Is there a complete gap above band 2 of a rectangular lattice with plane group p2gg?

An atom in the infinite continuum has H = −∇² + V with

V = 5 cos x cos y + 4 sin 2x sin y.

The coordinates are the phases bᵢ·r of the cell's reciprocal basis, so ∇² = ∂x² + 2∂y², with energies in units of ħ²b₁²/2m. Reciprocal vectors G = (h, j) have integer entries, and |G|² = h² + 2j². Bound Δ = min E₃(k) − max E₂(k), over the whole Brillouin zone of the primitive cell.

Bounds are rounded outwards (lower ones down, upper ones up), and squared distances are rounded up. Percentages and bounds on Δ come from the printed numbers, unless marked “before rounding” or “by slope”.

Term by term V ≥ −(5×1 + 4×1) = −9, and subdividing the cell proves V ≥ v = −5.57. Treated as separate oscillators (uncertified), the wells give no gap above band 2, to the digits shown.

well at (in units of π) | per primitive cell | V | curvatures κ | quanta √(2κ) | lowest level
(0.81, 0.23) | 4 | −5.56 | 6.04, 18.0 | 3.48, 6.00 | −0.82

Symmetry and time reversal leave 1/4 of the zone, a quadrilateral with corners Γ = (0, 0), X = (1/2, 0), Y = (0, 1/2) and S = (1/2, 1/2), where |k|² ≤ 3/4. Plane waves up to a cutoff give upper bounds. On the rest H(k) ≥ d(G) = (|G| − |k|max)² − 5.57. If every d exceeds −0.3, subtracting Σ V|G⟩⟨G|V/(d + 0.3) over them (Schur) gives a lower matrix, whose levels below −0.3 are lower bounds at every k. Where a coarse search puts the edges, the two matrices give:

G² up to | waves | least d | E₂ at Γ | E₃ at Γ
4 | 11 | (√6 − 0.866)² − 5.57 ≈ −3.1 | ≤ −1.33, no lower bound | ≤ 0.27, no lower bound
11 | 27 | (√12 − 0.866)² − 5.57 ≈ 1.2 | [−2.53, −1.75] | [−0.80, −0.55]
22 | 51 | (√24 − 0.866)² − 5.57 ≈ 10.7 | [−1.885, −1.871] | [−0.599, −0.577]
44 | 101 | (√48 − 0.866)² − 5.57 ≈ 31.2 | [−1.87750, −1.87747] | [−0.58697, −0.58693]

With 101 waves, the symmetry points and corners show that Δ ≤ −0.58 + 1.88 = 1.3:

k | levels for V = 0 | lower bands, roughly | E₂ | E₃
Γ | 0, 1 (×2) | −2.1 | [−1.88, −1.87] | [−0.59, −0.58]
X | 1/4 (×2), 9/4 (×6) | −2.0 | [−2.00, −1.99] | [−0.37, −0.36]
Y | 1/2 (×2), 3/2 (×4) | −2.0 | [−1.98, −1.97] | [−0.42, −0.41]
S | 3/4 (×4) | −2.0 | [−1.98, −1.97] | [−0.43, −0.42]

In between, use that H(k) − |k|² is affine in k. Cut the domain into six cells and freeze the two lowest states of each centre. Their top Ritz value is at least E₂ and convex in k, so the corners prove E₂ ≤ −1.80:

corners | top Ritz value there
Γ, (0, 1/4), (1/4, 1/4) | −1.80, −1.87, −1.87
Γ, (1/4, 0), (1/4, 1/4) | −1.81, −1.88, −1.85
(0, 1/4), Y, (1/4, 1/4) | −1.87, −1.90, −1.87
(1/4, 0), X, (1/4, 1/4) | −1.89, −1.94, −1.85
(1/4, 1/4), Y, S | −1.86, −1.88, −1.88
(1/4, 1/4), X, S | −1.89, −1.85, −1.82

For E₃, cut the domain afresh, and in each cell add to the lower matrix a large multiple of the projector on the centre's two lowest states. That has rank two, so the least eigenvalue μ is still at most E₃. For any point c, μ − |k − c|² is concave in k, so its least value at the corners bounds the whole cell. With rounded entries this gives E₃ ≥ −0.64:

corners | μ there | c | squared distance to c | least difference
Γ, (0, 1/4), (1/4, 1/4) | −0.61, −0.56, −0.53 | (0.06, 0.08) | 0.02, 0.07, 0.10 | −0.63
Γ, (1/4, 0), (1/4, 1/4) | −0.63, −0.53, −0.52 | (0.05, 0.05) | 0.01, 0.05, 0.12 | −0.64
(0, 1/4), Y, (1/4, 1/4) | −0.55, −0.46, −0.54 | (0.1, 0.28) | 0.02, 0.11, 0.03 | −0.57
(1/4, 0), X, (1/4, 1/4) | −0.53, −0.40, −0.53 | (0.25, 0.12) | 0.03, 0.10, 0.04 | −0.57
(1/4, 1/4), Y, S | −0.52, −0.49, −0.50 | (0.26, 0.41) | 0.06, 0.09, 0.08 | −0.58
(1/4, 1/4), X, S | −0.52, −0.44, −0.52 | (0.5, 0.29) | 0.07, 0.17, 0.09 | −0.61

Conversely, E₂ ≥ −1.87750 at Γ and E₃ ≤ −0.58693 there too, so Δ ≤ 1.29057. The slack is the distance to that, as a share of its size. Now bisect the worst cell repeatedly, each half keeping its parent's bound if that is better. Here the corner values and distances aren't rounded. For comparison, the last column uses only that √(E + 5.57) has slope at most 1 in k, with at least as many cells.

cells | max E₂ ≤ | min E₃ ≥ | Δ ≥ | slack | time | Δ ≥, by slope
2 + 2 | −1.59 | −0.85 | 0.74 | 43% | 12 ms | −2.73
6 + 6 | −1.80 | −0.64 | 1.16 | 10% | 48 ms | −0.90
24 + 24 | −1.8740 | −0.5871 | 1.2869 | 0.28% | 0.2 s | 0.17
100 + 24 | −1.87747 | −0.58708 | 1.29039 | 0.014% | 0.4 s | 0.78

So 1.29039 ≤ Δ ≤ 1.29057, and the gap is complete. Before rounding, the cutoff's uncertainty in the two levels behind the upper bound makes up 28% of this interval. Discarding the cells whose bounds rule them out puts the maximum within 0.11 of Γ and the minimum within 0.028 of Γ, up to symmetry.

The same proof at other depths gives:

V scaled by | max E₂ | min E₃ | Δ
0.25 | [0.60, 0.62] | [0.88, 0.89] | [0.26, 0.29]
0.5 | [−0.13, −0.12] | [0.56, 0.57] | [0.68, 0.70]
0.75 | [−0.98, −0.97] | [0.05, 0.06] | [1.02, 1.04]
1 | [−1.87750, −1.87747] | [−0.58708, −0.58693] | [1.29039, 1.29057]